Forces and potentials from energy bounds for ¹Σ⁺ and ³Σ⁺ in BH₃⁶⁺ (line with spacings R, 2R and R, R = 1.25 bohr)

Two electrons move in the continuum around fixed nuclei: B, H(1), H(2) and H(3) lie on a line in that order, with spacings R, 2R and R, where R = 1.25. In atomic units Ĥ = h₁ + h₂ + 1/r₁₂, with h = −∇²/2 − 5/r_B − 1/r_H(1) − 1/r_H(2) − 1/r_H(3). Energies omit the nuclear repulsion, 1/1.25 + 5/1.25 + 1/2.5 + 1/3.75 + 5/3.75 + 5/5 = 7.8. The point group is C∞v, of whose rotations about the z axis only multiples of 45° are used to sort the states. In each of the sectors ¹Σ⁺ (totally symmetric) and ³Σ⁺, the levels are E₀ ≤ E₁ ≤ …, with each multiplet counted once. What does an enclosure of E₀ prove about the exact state?

Bounds are rounded outwards (lower ones and ρ down, upper ones up), and the factor 2λ + 2c − s is rounded up. Relative widths come from the printed numbers.

Certified lower bounds on the levels of h include −13.773 (1σ), −4.968 (2σ), −4.066 (3σ) and −3.083 (4σ). Their sums bound the levels of Ĥ, as the repulsion is positive. Bazley's projection, 1/r₁₂ ≥ (Q r₁₂ Q)⁻¹ with Q spanned by the pairs of 32 orbitals, restores part of it:

sector | some low configurations without repulsion | Bazley's E₀ ≥ | Bazley's E₁ ≥
¹Σ⁺ | (1σ)² −27.546, 1σ 2σ −18.741, 1σ 3σ −17.839 | −24.775 | −17.676
³Σ⁺ | 1σ 2σ −18.741, 1σ 3σ −17.839, 1σ 4σ −16.856 | −17.777 | −16.860

A normalized ψ of K correlated Gaussians has λ = ⟨Ĥ⟩ and r = (Ĥ − λ)ψ. Even with half its kinetic energy, h is certified to stay above −30. So with T the electrons' kinetic energy and any s > 0, Ĥ + c ≥ (T + s)/2 for c = 60 + s/2. Given ρ ≤ E₁ and μ ≥ ⟨r|(Ĥ + c)⁻¹|r⟩, the weighted Temple inequality bounds λ − E₀ by ε = μ(ρ + c)/(ρ − λ). Where Bazley's bound on E₀ is closer, ε is the distance to that. The part χ of ψ orthogonal to the exact state lies above ρ and has ⟨χ|Ĥ − E₀|χ⟩ ≤ ε, so ‖χ‖² ≤ b = ε/(ρ − λ) and ⟨χ|T|χ⟩ ≤ τ = 2ε + (2λ + 2c − s)b. By hydrogen's inequality ⟨χ|1/r|χ⟩ ≤ ‖χ‖‖∇χ‖, its 1/r₁₂ is at most √(bτ), and its Σ1/r over both electrons twice that. For an operator A ≥ 0, √⟨A⟩ obeys the triangle inequality, so the exact mean lies between the two values (√⟨ψ|A|ψ⟩ ± √⟨χ|A|χ⟩)², once the larger is divided by 1 − b. Each step is rounded outwards, with μ covering the rounding of λ, and each ± has one more unit in its last digit for the rounding of the root before it.

¹Σ⁺ has ρ = −17.676, s = 20 and c = 70. Some smaller bases give:

K | λ | μ | ε | b | τ | √(T in ψ) ± √τ | exact T
16 | −24.5689 | 0.00289 | 0.0220 | 0.00320 | 0.271 | 4.692 ± 0.522 | [17.3, 27.3]
32 | −24.57047 | 0.000280 | 0.00213 | 0.000309 | 0.0262 | 4.692 ± 0.163 | [20.5, 23.6]
64 | −24.570581 | 1.45×10⁻⁵ | 0.000111 | 1.61×10⁻⁵ | 0.00137 | 4.6916 ± 0.0372 | [21.66, 22.37]

At K = 128 (20 s), λ = −24.5705859 and μ = 1.60×10⁻⁶. Rounding up, ε = 0.0000122, b = 0.0000122/6.8945859 = 1.77×10⁻⁶, τ = 2·0.0000122 + 70.86·1.77×10⁻⁶ = 0.000150 and √(bτ) = 1.63×10⁻⁵.

A | mean in ψ | its root ± √(bound in χ) | exact mean | relative width
T | 22.01151 | 4.6916 ± 0.0124 | [21.89, 22.13] | 1.1%
1/r₁₂ | 2.812432 | 1.67703 ± 0.00405 | [2.798, 2.827] | 1.0%
Σ1/r_B | 9.369620 | 3.06098 ± 0.00572 | [9.334, 9.405] | 0.76%
Σ1/r_H(1) | 1.611320 | 1.26938 ± 0.00572 | [1.596, 1.626] | 1.9%
Σ1/r_H(2) | 0.534473 | 0.73108 ± 0.00572 | [0.526, 0.543] | 3.2%
Σ1/r_H(3) | 0.400634 | 0.63296 ± 0.00572 | [0.393, 0.408] | 3.7%

³Σ⁺ has ρ = −16.86, s = 20 and c = 70. Some smaller bases give:

K | λ | μ | ε | b | τ | √(T in ψ) ± √τ | exact T
32 | −17.764 | 0.00358 | 0.013 | 0.0144 | 1.25 | 3.86 ± 1.13 | [7, 26]
64 | −17.7662 | 0.000470 | 0.0108 | 0.0120 | 1.04 | 3.86 ± 1.03 | [8, 25]
128 | −17.76640 | 4.18×10⁻⁵ | 0.00246 | 0.00272 | 0.235 | 3.858 ± 0.486 | [11.3, 19.0]

At K = 256 (64 s), λ = −17.766418 and μ = 6.40×10⁻⁶. Rounding up, ε = 0.000376, b = 0.000376/0.906418 = 0.000415, τ = 2·0.000376 + 84.47·0.000415 = 0.0359 and √(bτ) = 0.00386.

A | mean in ψ | its root ± √(bound in χ) | exact mean | relative width
T | 14.8815 | 3.858 ± 0.191 | [13.4, 16.5] | 21%
1/r₁₂ | 0.91441 | 0.9562 ± 0.0623 | [0.79, 1.04] | 27%
Σ1/r_B | 6.03750 | 2.4571 ± 0.0880 | [5.61, 6.49] | 15%
Σ1/r_H(1) | 2.30730 | 1.5190 ± 0.0880 | [2.04, 2.59] | 24%
Σ1/r_H(2) | 0.62179 | 0.7885 ± 0.0880 | [0.49, 0.77] | 45%
Σ1/r_H(3) | 0.44579 | 0.6677 ± 0.0880 | [0.33, 0.58] | 56%

The total energy E is E₀ ∈ [λ − ε, λ] plus the centres' own 7.8. The virial theorem gives the force on a uniform stretch, −R dE/dR = E + ⟨T⟩:

state | E | E + ⟨T⟩ | dE/dR | the frame tends to
¹Σ⁺ | [−16.7706, −16.7705] | [5.1194, 5.3595] | [−4.29, −4.09] | expand
³Σ⁺ | [−9.9668, −9.9664] | [3.4332, 6.5336] | [−5.3, −2.7] | expand

The exact means are ordered (with overlapping ones in braces) as follows.
T: ³Σ⁺ < ¹Σ⁺
1/r₁₂: ³Σ⁺ < ¹Σ⁺
Σ1/r_B: ³Σ⁺ < ¹Σ⁺
Σ1/r_H(1): ¹Σ⁺ < ³Σ⁺
Σ1/r_H(2): {³Σ⁺, ¹Σ⁺}
Σ1/r_H(3): {³Σ⁺, ¹Σ⁺}